Two proposed lower bounds for W⁵⁶⁺

In atomic units and in the continuum, 18 electrons around a fixed charge 74 have H = Σ (pᵢ²/2 − 74/rᵢ) + Σ 1/rᵢⱼ, with 153 pairs. E is the lowest energy.
Test these claims.
(a) 1/rᵢⱼ ≥ 1/(rᵢ + rⱼ) ≥ (1/rᵢ + 1/rⱼ)/4 reduces the nuclear charge by 17/4, and filling shells gives E ≥ −69.75²·(2 + 8/4 + 8/9)/2.
(b) Two electrons in the bare 1s orbital repel by at least 1184/35, from ⟨r₁₂⟩ = 35/1184. Adding that to the bare shells, E ≥ −2738·(2 + 8/4 + 8/9) + 1184/35.

Final and intermediate bounds are rounded outwards (lower ones down, upper ones up) unless marked otherwise. Gaps come from the printed bounds.

1. A trial state. For this bound, take the filling 1s² 2p⁶ 2s² 3d⁸, which needn't be the atom's own. Average over determinants and drop exchange. By Newton's theorem each pair repels by at most ⟨1/r⟩ of its later member, so each subshell sees a point charge Z* and can be hydrogenic. Within a nodeless one there is a further factor 1 − C(4n, 2n)/16ⁿ, at most 5/8 for 1s, 0.73 for 2p and 0.78 for 3d. Some combination of hydrogenic 1s and 2s is orthogonal to the 1s already chosen, and serves as 2s with energy at most −Z*²/8.
1s²: Z* = 74 − 5/16 = 73.6875, energy −2·73.6875²/2 ≤ −5429
2p⁶: Z* = 74 − 2 − 2.5·0.73 = 70.175, energy −6·70.175²/8 ≤ −3693
2s²: Z* = 74 − 8 − 0.5 = 65.5, energy −2·65.5²/8 ≤ −1072
3d⁸: Z* = 74 − 10 − 3.5·0.78 = 61.27, energy −8·61.27²/18 ≤ −1668
The sum gives E ≤ −11862.

2. A bound that holds. Without repulsion the levels −2738/n² fill as 2, 8, 8, so E ≥ −2738·(2 + 8/4 + 8/9) = −120472/9 ≥ −13386.

3. The claims.
(a) comes to about −11892, which the bounds here don't decide, though a numerical estimate of E, −12111 (uncertified), is below it. The argument fails. The second inequality is reversed: at the radii 1/74 and 9/74 its sides are 7.40 and 20.6.
(b) comes to −13352 (rounded down), and is sound. Bazley's projection gives Σ 1/rᵢⱼ ≥ (1184/35)n↑n↓ for the 1s occupations, and avoiding it by a move to n = 3 costs 21904/9.

Result: −13352 ≤ E ≤ −11862. Relative to the trial state's total binding, 11862, the gaps are 12.8% (no repulsion) and 12.6% (claim (b)).